Three Coulomb attractions of strengths 1, 4 and 6 between masses 1, 2 and 2

In the 3D continuum (ħ = 1), three particles with masses 1, 2 and 2 have
H = p₁²/2 + p₂²/4 + p₃²/4 − 1/r₁₂ − 4/r₁₃ − 6/r₂₃.
E is the bottom of the spectrum at zero total momentum, with no exchange symmetry imposed.

Final and intermediate bounds are rounded outwards (lower ones down, upper ones up), with their coefficients rounded in the safe direction. Gaps come from the printed bounds.

1. Pairs. If the momentum k is conjugate to a separation r, then ak² − g/r is a hydrogen atom, so at least −g²/(4a). A sum of such terms is at least the sum of their minima. If each particle splits its kinetic energy equally among its pairs, they get a = 3/8, 3/8, 1/4, and E ≥ −(1/(3/8) + 16/(3/8) + 36/(1/4))/4 = −142/3 ≥ −47.34.

2. Pairs at zero total momentum. Each of these momenta is conjugate to its pair's separation, and is squared using p₁ + p₂ + p₃ = 0:
k₁₂ = 0.8p₁ − p₂/5, k₁₂² = 0.8p₁² + p₂²/5 − 0.16p₃²
k₁₃ = 7p₁/8 − p₃/8, k₁₃² = 7p₁²/8 − 7p₂²/64 + p₃²/8
k₂₃ = 0.58p₂ − 0.42p₃, k₂₃² = −0.2436p₁² + 0.58p₂² + 0.42p₃²
The kinetic energy is at least 0.153k₁₂² + 0.566k₁₃² + 0.485k₂₃², term by term:
p₁²: 0.8·0.153 + (7/8)·0.566 − 0.2436·0.485 ≤ 1/2
p₂²: 0.2·0.153 − (7/64)·0.566 + 0.58·0.485 ≤ 1/4
p₃²: −0.16·0.153 + (1/8)·0.566 + 0.42·0.485 ≤ 1/4
So E ≥ −(1/0.153 + 16/0.566 + 36/0.485)/4 ≥ −27.26.

3. Local energy. The positive ψ = exp(−2r₁₂/3 − 8r₁₃/3 − 6r₂₃) cancels every 1/r, and by Barta's inequality E is at least the least value of
Hψ/ψ = −1/3 − 16/3 − 18 − (16/9)·cos θ₁ − 2·cos θ₂ − 8·cos θ₃,
where θᵢ is the triangle's angle at i. With unit vectors eᵢ along the opposite sides, taken round the triangle, Σ wᵢ cos θᵢ = w₁w₂w₃(Σ 1/wᵢ² − |Σ eᵢ/wᵢ|²)/2. Dropping the square leaves (8·2/(16/9) + 8·(16/9)/2 + 2·(16/9)/8)/2 = 149/18. So E ≥ −31.95.

4. A trial state. Any state's mean energy bounds E from above. Put r₁₂ = x + y, r₁₃ = x + z, r₂₃ = y + z, with volume r₁₂r₁₃r₂₃ dx dy dz. For the weight exp(−αx − βy − γz), let Π = αβγ. In units of 1/Π³, the overlap (the integral of 1) is 2(α + β + γ)(αβ + αγ + βγ) − 4Π, and the integral of 1/r₁₂ is 2α²β² + (α + β + γ)Π. By parts, ψ = e^(−F) has ⟨p²⟩ = ⟨∇²F⟩/2. Take ψ = exp(−r₁₂ − 3r₁₃/2 − 4r₂₃).
ψ² has (α, β, γ) = (5, 10, 11), Π = 550 and overlap 2·26·215 − 4·550 = 8980. 1/r₁₂ gives 2·50² + 14300 = 19300, 1/r₁₃ gives 2·55² + 14300 = 20350 and 1/r₂₃ gives 2·110² + 14300 = 38500.
Then p₁² gives 19300 + (3/2)·20350 = 49825, p₂² gives 19300 + 4·38500 = 173300 and p₃² gives (3/2)·20350 + 4·38500 = 184525. The kinetic energy is (1/2)·49825 + (1/4)·173300 + (1/4)·184525 = 457475/4 and the net attraction is 19300 + 4·20350 + 6·38500 = 331700.
Multiplying the exponents by λ gives ⟨H⟩ ≤ 12.736λ² − 36.937λ. At λ ≈ 1.450, E ≤ −36.937²/(4·12.736) ≤ −26.78.

Result: −27.26 ≤ E ≤ −26.78. Relative to the trial state's total binding, 26.78, the gaps are 76.8% (equal shares), 1.8% (tuned shares) and 19.3% (local energy). A large basis gives −26.84 (uncertified), 0.42 above the lower bound and 0.06 below the upper.

Since ⟨k²⟩ ≥ ⟨1/r⟩², step 2 also shows that the true ground state has Σ a(⟨1/r⟩ − g/(2a))² ≤ 27.26 − 26.78 = 0.48. Hence
⟨1/r₁₂⟩ lies within √(0.48/0.153) of 1/(2·0.153), so between 1.49 and 5.04; the trial state has 3.12.
⟨1/r₁₃⟩ lies within √(0.48/0.566) of 4/(2·0.566), so between 2.61 and 4.46; the trial state has 3.29.
⟨1/r₂₃⟩ lies within √(0.48/0.485) of 6/(2·0.485), so between 5.19 and 7.19; the trial state has 6.22.

Second case. Three particles with masses 1, 2 and 2 have
H = p₁²/2 + p₂²/4 + p₃²/4 − 2/r₁₂ − 3/r₁₃ − 1/r₂₃.

1. Pairs. If each particle splits its kinetic energy equally among its pairs, they get a = 3/8, 3/8, 1/4, and E ≥ −(4/(3/8) + 9/(3/8) + 1/(1/4))/4 = −29/3 ≥ −9.667.

2. Pairs at zero total momentum.
k₁₂ = 0.44p₁ − 0.56p₂, k₁₂² = 0.44p₁² + 0.56p₂² − 0.2464p₃²
k₁₃ = 0.55p₁ − 0.45p₃, k₁₃² = 0.55p₁² − 0.2475p₂² + 0.45p₃²
k₂₃ = 2p₂/3 − p₃/3, k₂₃² = −2p₁²/9 + 2p₂²/3 + p₃²/3
The kinetic energy is at least 0.456k₁₂² + 0.636k₁₃² + 0.228k₂₃², term by term:
p₁²: 0.44·0.456 + 0.55·0.636 − (2/9)·0.228 ≤ 1/2
p₂²: 0.56·0.456 − 0.2475·0.636 + (2/3)·0.228 ≤ 1/4
p₃²: −0.2464·0.456 + 0.45·0.636 + (1/3)·0.228 ≤ 1/4
So E ≥ −(4/0.456 + 9/0.636 + 1/0.228)/4 = −6875/1007 ≥ −6.828.

3. Local energy. The positive ψ = exp(−4r₁₂/3 − 2r₁₃ − r₂₃) cancels every 1/r, and by Barta's inequality E is at least the least value of
Hψ/ψ = −4/3 − 3 − 1/2 − (8/3)·cos θ₁ − (2/3)·cos θ₂ − cos θ₃,
where θᵢ is the triangle's angle at i. With unit vectors eᵢ along the opposite sides, taken round the triangle, Σ wᵢ cos θᵢ = w₁w₂w₃(Σ 1/wᵢ² − |Σ eᵢ/wᵢ|²)/2. Here that vector's length is at least 3/2 − 3/8 − 1 ≥ 0, so the cosine terms are largest on a line with particle 2 in the middle, where they give 8/3 + 1 − 2/3 = 3. So E ≥ −7.834.

4. A trial state. Take ψ = exp(−2r₁₂ − 3r₁₃ − 5r₂₃/2).
ψ² has (α, β, γ) = (10, 9, 11), Π = 990 and overlap 2·30·299 − 4·990 = 13980. 1/r₁₂ gives 2·90² + 29700 = 45900, 1/r₁₃ gives 2·110² + 29700 = 53900 and 1/r₂₃ gives 2·99² + 29700 = 49302.
Then p₁² gives 2·45900 + 3·53900 = 253500, p₂² gives 2·45900 + (5/2)·49302 = 215055 and p₃² gives 3·53900 + (5/2)·49302 = 284955. The kinetic energy is (1/2)·253500 + (1/4)·215055 + (1/4)·284955 = 503505/2 and the net attraction is 2·45900 + 3·53900 + 49302 = 302802.
Multiplying the exponents by λ gives ⟨H⟩ ≤ 18.009λ² − 21.659λ. At λ ≈ 0.6013, E ≤ −21.659²/(4·18.009) ≤ −6.512.

Result: −6.828 ≤ E ≤ −6.512. Relative to the trial state's total binding, 6.512, the gaps are 48.4% (equal shares), 4.9% (tuned shares) and 20.3% (local energy). A large basis gives −6.539 (uncertified).

Since ⟨k²⟩ ≥ ⟨1/r⟩², step 2 also shows that the true ground state has Σ a(⟨1/r⟩ − g/(2a))² ≤ 6.828 − 6.512 = 0.316. Hence
⟨1/r₁₂⟩ lies within √(0.316/0.456) of 2/(2·0.456), so between 1.36 and 3.03; the trial state has 1.97.
⟨1/r₁₃⟩ lies within √(0.316/0.636) of 3/(2·0.636), so between 1.65 and 3.07; the trial state has 2.32.
⟨1/r₂₃⟩ lies within √(0.316/0.228) of 1/(2·0.228), so between 1.01 and 3.38; the trial state has 2.12.

Third case. Three particles with masses 1, 2 and 2 have
H = p₁²/2 + p₂²/4 + p₃²/4 − 2/r₁₂ − 3/r₁₃ − 2/r₂₃.

1. Pairs. If each particle splits its kinetic energy equally among its pairs, they get a = 3/8, 3/8, 1/4, and E ≥ −(4/(3/8) + 9/(3/8) + 4/(1/4))/4 = −38/3 ≥ −12.667.

2. Pairs at zero total momentum.
k₁₂ = 0.56p₁ − 0.44p₂, k₁₂² = 0.56p₁² + 0.44p₂² − 0.2464p₃²
k₁₃ = 5p₁/8 − 3p₃/8, k₁₃² = 5p₁²/8 − 15p₂²/64 + 3p₃²/8
k₂₃ = 0.6p₂ − 0.4p₃, k₂₃² = −0.24p₁² + 0.6p₂² + 0.4p₃²
The kinetic energy is at least 0.405k₁₂² + 0.568k₁₃² + 0.341k₂₃², term by term:
p₁²: 0.56·0.405 + (5/8)·0.568 − 0.24·0.341 ≤ 1/2
p₂²: 0.44·0.405 − (15/64)·0.568 + 0.6·0.341 ≤ 1/4
p₃²: −0.2464·0.405 + (3/8)·0.568 + 0.4·0.341 ≤ 1/4
So E ≥ −(4/0.405 + 9/0.568 + 4/0.341)/4 ≥ −9.363.

3. Local energy. The positive ψ = exp(−4r₁₂/3 − 2r₁₃ − 2r₂₃) cancels every 1/r, and by Barta's inequality E is at least the least value of
Hψ/ψ = −4/3 − 3 − 2 − (8/3)·cos θ₁ − (4/3)·cos θ₂ − 2·cos θ₃,
where θᵢ is the triangle's angle at i. Dropping the square leaves ((8/3)·2/(4/3) + (8/3)·(4/3)/2 + 2·(4/3)/(8/3))/2 = 61/18. So E ≥ −9.723.

4. A trial state. Take ψ = exp(−3r₁₂/2 − 2r₁₃ − 5r₂₃/2).
ψ² has (α, β, γ) = (7, 8, 9), Π = 504 and overlap 2·24·191 − 4·504 = 7152. 1/r₁₂ gives 2·56² + 12096 = 18368, 1/r₁₃ gives 2·63² + 12096 = 20034 and 1/r₂₃ gives 2·72² + 12096 = 22464.
Then p₁² gives (3/2)·18368 + 2·20034 = 67620, p₂² gives (3/2)·18368 + (5/2)·22464 = 83712 and p₃² gives 2·20034 + (5/2)·22464 = 96228. The kinetic energy is (1/2)·67620 + (1/4)·83712 + (1/4)·96228 = 78795 and the net attraction is 2·18368 + 3·20034 + 2·22464 = 141766.
Multiplying the exponents by λ gives ⟨H⟩ ≤ 11.018λ² − 19.821λ. At λ ≈ 0.8995, E ≤ −19.821²/(4·11.018) ≤ −8.914.

Result: −9.363 ≤ E ≤ −8.914. Relative to the trial state's total binding, 8.914, the gaps are 42.1% (equal shares), 5.0% (tuned shares) and 9.1% (local energy). A large basis gives −8.932 (uncertified).

Since ⟨k²⟩ ≥ ⟨1/r⟩², step 2 also shows that the true ground state has Σ a(⟨1/r⟩ − g/(2a))² ≤ 9.363 − 8.914 = 0.449. Hence
⟨1/r₁₂⟩ lies within √(0.449/0.405) of 2/(2·0.405), so between 1.41 and 3.53; the trial state has 2.31.
⟨1/r₁₃⟩ lies within √(0.449/0.568) of 3/(2·0.568), so between 1.75 and 3.53; the trial state has 2.52.
⟨1/r₂₃⟩ lies within √(0.449/0.341) of 2/(2·0.341), so between 1.78 and 4.09; the trial state has 2.83.